Concavity in a coupling for the quantum dimer model on a graph of twelve sites and 15 bonds

The bonds ⟨ij⟩ are 1–2, 1–3, 2–4, 2–5, 3–5, 3–6, 4–7, 5–7, 5–8, 6–8, 6–9, 7–10, 8–10, 10–11, 11–12. The states are the coverings of all sites by disjoint bonds. Each way of re-pairing two dimers has amplitude −t, and adds v to the energy of the covering that allows it. Bound the lowest eigenvalue E(v) over the whole range given, and at its midpoint the ground-state mean O of dH/dv, which is the number of possible re-pairings.
  (a) t = 1; −2 ≤ v ≤ 2
  (b) t = 1; 0 ≤ v ≤ 4
  (c) t = 1; 4 ≤ v ≤ 6
  (d) t = 1; −5 ≤ v ≤ −3

Bounds are rounded outwards (lower ones down, upper ones up). Percentages come from the rounded numbers as printed.

(a) No off-diagonal element is positive, so by Perron–Frobenius some ground state is nonnegative and has every symmetry. The amplitudes are ψ₁ on [1–2 3–5 4–7 6–9 8–10 11–12], ψ₂ on [1–3 2–4 5–7 6–9 8–10 11–12], ψ₃ on [1–3 2–4 5–8 6–9 7–10 11–12], ψ₄ on [1–3 2–5 4–7 6–9 8–10 11–12]. On the amplitudes, H acts as
  (Hψ)₁ = vψ₁ − ψ₄
  (Hψ)₂ = 2vψ₂ − ψ₃ − ψ₄
  (Hψ)₃ = −ψ₂ + vψ₃
  (Hψ)₄ = −ψ₁ − ψ₂ + 2vψ₄

For any positive ψ, the lowest level is a weighted average of the entry-by-entry ratios Hψ/ψ, as the overlap of ψ with that nonnegative ground state shows. So the least ratio is a lower bound (Barta). Barta's bound at the two ends:
  at v = −2, ψ = (10, 33, 10, 33) gives Hψ = (−53, −175, −53, −175) and E ≥ −175/33 ≥ −5.31
  at v = 2, ψ = (55, 34, 55, 34) gives Hψ = (76, 47, 76, 47) and E ≥ 76/55 ≥ 1.38
A minimum of linear functions is concave, so in between E lies above the chord through these bounds: E ≥ −1.965 + 1.6725v.

The trial state (8, 13, 8, 13) gives
  E ≤ [−104 − 273 − 104 − 273 + (64 + 338 + 64 + 338)v]/(64 + 169 + 64 + 169) = (−754 + 804v)/466,
so −1.965 ≤ E(0) ≤ −1.61. The midpoint's ground state is a trial state at both ends, so E(midpoint ± s) ≤ E(midpoint) ± sO. Thus (1.38 + 1.61)/2 ≤ O ≤ (−1.61 + 5.31)/2, or 1.495 ≤ O ≤ 1.850. Numerically (uncertified) E(0) ≈ −1.618 and O ≈ 1.724, so the range is 21% of |O|.

(b) Now
  (Hψ)₁ = vψ₁ − ψ₄
  (Hψ)₂ = 2vψ₂ − ψ₃ − ψ₄
  (Hψ)₃ = −ψ₂ + vψ₃
  (Hψ)₄ = −ψ₁ − ψ₂ + 2vψ₄

Barta's bound at the two ends:
  at v = 0, ψ = (34, 55, 34, 55) gives Hψ = (−55, −89, −55, −89) and E ≥ −89/55 ≥ −1.62
  at v = 4, ψ = (33, 10, 33, 10) gives Hψ = (122, 37, 122, 37) and E ≥ 122/33 ≥ 3.69
The chord gives E ≥ −1.62 + 1.3275v.

The trial state (13, 8, 13, 8) gives
  E ≤ [−104 − 168 − 104 − 168 + (169 + 128 + 169 + 128)v]/(169 + 64 + 169 + 64) = (−544 + 594v)/466,
so 1.035 ≤ E(2) ≤ 1.39. The ends then give (3.69 − 1.39)/2 ≤ O ≤ (1.39 + 1.62)/2, or 1.150 ≤ O ≤ 1.505. Numerically E(2) ≈ 1.382 and O ≈ 1.276, so the range is 28% of |O|.

(c) Now
  (Hψ)₁ = vψ₁ − ψ₄
  (Hψ)₂ = 2vψ₂ − ψ₃ − ψ₄
  (Hψ)₃ = −ψ₂ + vψ₃
  (Hψ)₄ = −ψ₁ − ψ₂ + 2vψ₄

Barta's bound at the two ends:
  at v = 4, ψ = (33, 10, 33, 10) gives Hψ = (122, 37, 122, 37) and E ≥ 122/33 ≥ 3.69
  at v = 6, ψ = (57, 11, 57, 11) gives Hψ = (331, 64, 331, 64) and E ≥ 331/57 ≥ 5.80
The chord gives E ≥ −0.53 + 1.055v.

The trial state (13, 3, 13, 3) gives
  E ≤ [−39 − 48 − 39 − 48 + (169 + 18 + 169 + 18)v]/(169 + 9 + 169 + 9) = (−174 + 374v)/356,
so 4.745 ≤ E(5) ≤ 4.77. The ends then give (5.8 − 4.77) ≤ O ≤ (4.77 − 3.69), or 1.030 ≤ O ≤ 1.080. Numerically E(5) ≈ 4.764 and O ≈ 1.053, so the range is 4.7% of |O|.

(d) Now
  (Hψ)₁ = vψ₁ − ψ₄
  (Hψ)₂ = 2vψ₂ − ψ₃ − ψ₄
  (Hψ)₃ = −ψ₂ + vψ₃
  (Hψ)₄ = −ψ₁ − ψ₂ + 2vψ₄

Barta's bound at the two ends:
  at v = −5, ψ = (7, 43, 7, 43) gives Hψ = (−78, −480, −78, −480) and E ≥ −480/43 ≥ −11.17
  at v = −3, ψ = (13, 55, 13, 55) gives Hψ = (−94, −398, −94, −398) and E ≥ −398/55 ≥ −7.24
The chord gives E ≥ −1.345 + 1.965v.

The trial state (1, 5, 1, 5) gives
  E ≤ [−5 − 30 − 5 − 30 + (1 + 50 + 1 + 50)v]/(1 + 25 + 1 + 25) = (−70 + 102v)/52,
so −9.205 ≤ E(−4) ≤ −9.19. The ends then give (−7.24 + 9.19) ≤ O ≤ (−9.19 + 11.17), or 1.950 ≤ O ≤ 1.980. Numerically E(−4) ≈ −9.193 and O ≈ 1.964, so the range is 1.5% of |O|.